30 free fermions in a floor plan of ten rectangles

· · A B
C D E F
G H I ·
J · · ·

The lettered columns are 2, 1, 1 and 3 wide, and the rows, from the top, 1, 1, 2 and 2 high. Spinless fermions fill the lowest 30 levels λₙ of the continuum −∇² in their union, which has hard walls. Bound each level and the total energy. Which level is sin πx sin πy?

Bounds are rounded outwards (lower ones down, upper ones up). Gaps and percentages come from the printed bounds.

With area 23, the Li–Yau bound on the sum is 2π×30²/23 ≥ 245.8. Cutting the region into rectangles, and freeing each side that isn't entirely wall, lowers every level. A rectangle's levels are π² times the sum of (half-waves/length)² along x and y:

piece | size | hard on | levels/π²
AE | 1×2 | top | 0 + (1/4)² = 1/16; 0 + (3/4)² = 9/16; 1 + (1/4)² = 17/16; 0 + (5/4)² = 25/16; 1 + (3/4)² = 25/16; too high: 1 + (5/4)² = 41/16
BF | 3×2 | right, bottom, top | (1/6)² + (1/2)² = 5/18; (1/2)² + (1/2)² = 1/2; (5/6)² + (1/2)² = 17/18; (1/6)² + 1 = 37/36; (1/2)² + 1 = 5/4; (7/6)² + (1/2)² = 29/18; too high: (5/6)² + 1 = 61/36
CDGH | 3×3 | left, top | (1/6)² + (1/6)² = 1/18; (1/6)² + (1/2)² = 5/18; (1/2)² + (1/6)² = 5/18; (1/2)² + (1/2)² = 1/2; (1/6)² + (5/6)² = 13/18; (5/6)² + (1/6)² = 13/18; (1/2)² + (5/6)² = 17/18; (5/6)² + (1/2)² = 17/18; (1/6)² + (7/6)² = 25/18; (5/6)² + (5/6)² = 25/18; (7/6)² + (1/6)² = 25/18; (1/2)² + (7/6)² = 29/18; (7/6)² + (1/2)² = 29/18; too high: (5/6)² + (7/6)² = 37/18
I | 1×2 | right, bottom | (1/2)² + (1/4)² = 5/16; (1/2)² + (3/4)² = 13/16; too high: (1/2)² + (5/4)² = 29/16
J | 2×2 | left, right, bottom | (1/2)² + (1/4)² = 5/16; (1/2)² + (3/4)² = 13/16; 1 + (1/4)² = 17/16; 1 + (3/4)² = 25/16; too high: (1/2)² + (5/4)² = 29/16

Hard partitions raise every level:

piece | size | levels/π²
A | 1×1 | 1 + 1 = 2; too high: 1 + 2² = 5
BF | 3×2 | (1/3)² + (1/2)² = 13/36; (2/3)² + (1/2)² = 25/36; (1/3)² + 1 = 10/9; 1 + (1/2)² = 5/4; (2/3)² + 1 = 13/9; 1 + 1 = 2; (4/3)² + (1/2)² = 73/36; (1/3)² + (3/2)² = 85/36; too high: (2/3)² + (3/2)² = 97/36
CDEGHI | 4×3 | (1/4)² + (1/3)² = 25/144; (1/2)² + (1/3)² = 13/36; (1/4)² + (2/3)² = 73/144; (3/4)² + (1/3)² = 97/144; (1/2)² + (2/3)² = 25/36; (3/4)² + (2/3)² = 145/144; (1/4)² + 1 = 17/16; 1 + (1/3)² = 10/9; (1/2)² + 1 = 5/4; 1 + (2/3)² = 13/9; (3/4)² + 1 = 25/16; (5/4)² + (1/3)² = 241/144; (1/4)² + (4/3)² = 265/144; 1 + 1 = 2; (5/4)² + (2/3)² = 289/144; (1/2)² + (4/3)² = 73/36; (3/4)² + (4/3)² = 337/144; (3/2)² + (1/3)² = 85/36; too high: (5/4)² + 1 = 41/16
J | 2×2 | (1/2)² + (1/2)² = 1/2; (1/2)² + 1 = 5/4; 1 + (1/2)² = 5/4; 1 + 1 = 2; too high: (1/2)² + (3/2)² = 5/2

Crouzeix–Raviart levels μₙ on triangles of diameter at most h give 1/λₙ ≤ 1/μₙ + (0.1893h)² (Liu). This proves λ₃₄ ≥ 23.1, which lets the Lehmann–Goerisch method turn 33 piecewise polynomial Ritz functions into lower bounds. Level by level, there are four lower bounds and two upper ones:

n | ≥ cut | ≥ enclosing 7×6 box | ≥ Liu | ≥ Lehmann | ≤ Ritz | ≤ partitioned
1 | 0.54 | 0.47 | 1.53 | 1.5387 | 1.5388 | 1.72
2 | 0.61 | 1.07 | 2.77 | 2.7979 | 2.7980 | 3.57
3 | 2.74 | 1.29 | 3.14 | 3.1513 | 3.1514 | 3.57
4 | 2.74 | 1.90 | 3.77 | 3.7982 | 3.7983 | 4.94
5 | 2.74 | 2.08 | 4.50 | 4.5385 | 4.5386 | 5.01
6 | 3.08 | 2.66 | 5.03 | 5.0590 | 5.0591 | 6.65
7 | 3.08 | 2.90 | 6.19 | 6.2342 | 6.2343 | 6.86
8 | 4.93 | 3.27 | 6.55 | 6.6048 | 6.6049 | 6.86
9 | 4.93 | 3.49 | 7.70 | 7.7694 | 7.7695 | 9.94
10 | 5.55 | 4.28 | 8.36 | 8.4436 | 8.4437 | 10.49
11 | 7.12 | 4.31 | 9.30 | 9.4081 | 9.4083 | 10.97
12 | 7.12 | 4.58 | 10.34 | 10.4593 | 10.4595 | 10.97
13 | 8.01 | 5.19 | 10.54 | 10.6517 | 10.6518 | 12.34
14 | 8.01 | 5.30 | 10.71 | 10.8285 | 10.8287 | 12.34
15 | 9.32 | 5.69 | 11.20 | 11.3204 | 11.3205 | 12.34
16 | 9.32 | 6.13 | 11.83 | 11.9841 | 11.9843 | 12.34
17 | 9.32 | 6.19 | 12.13 | 12.2766 | 12.2767 | 14.26
18 | 10.14 | 7.05 | 12.70 | 12.8728 | 12.8729 | 14.26
19 | 10.48 | 7.50 | 13.91 | 14.1026 | 14.1028 | 15.43
20 | 10.48 | 7.52 | 14.49 | 14.7356 | 14.7358 | 16.52
21 | 12.33 | 7.60 | 15.38 | 15.6091 | 15.6094 | 18.17
22 | 13.70 | 7.65 | 15.78 | 16.0149 | 16.0152 | 19.74
23 | 13.70 | 8.34 | 16.22 | 16.4834 | 16.4838 | 19.74
24 | 13.70 | 8.66 | 17.04 | 17.3306 | 17.3310 | 19.74
25 | 15.42 | 9.42 | 17.60 | 17.9114 | 17.9121 | 19.74
26 | 15.42 | 9.71 | 18.77 | 19.0964 | 19.0976 | 19.81
27 | 15.42 | 10.07 | 19.05 | 19.4461 | 19.4472 | 20.02
28 | 15.90 | 10.07 | 19.36 | 19.7386 | 19.7394 | 20.02
29 | 15.90 | 10.14 | 20.36 | 20.7657 | 20.7686 | 23.10
30 | 15.90 | 10.67 | 21.54 | 21.9835 | 21.9935 | 23.31

Below, bracketing sums the cut and partitioned columns, and the finer Liu row and the last row sum theirs. The other rows are separate runs. Rows with a polynomial degree use Lehmann–Goerisch and Ritz, on meshes that are plain or graded towards the re-entrant corners. Liu's totals are compared with the last upper bound.

method | size | total ≥ | total ≤ | gap/upper | time
bracketing | 5 and 4 pieces | 267 | 395 | 32% | –
Liu, h = 0.53 | 704 edges | 288.5 | – | 18% | 0.1 s
Liu, h = 0.13 | 11600 edges | 347.7 | – | 1.5% | 2.9 s
degree 2 | 217 functions | no bound, as Ritz value 33 is 25.63 | 375.3 | – | 30 ms
degree 3 | 508 functions | no bound, as Ritz value 33 is 23.18 | 354.7 | – | 60 ms
degree 3, graded | 850 functions | no bound, as Ritz value 33 is 23.12 | 354.1 | – | 0.1 s
degree 5, graded | 3396 functions | 352.955 | 352.976 | 0.0059% | 0.7 s

The function sin πx sin πy vanishes on every grid line, so 2π² = 19.739… is an exact level. Only the enclosure of λ₂₈ contains it, so it is that level, and simple. It has 23 nodal domains, where Courant's theorem allows 28.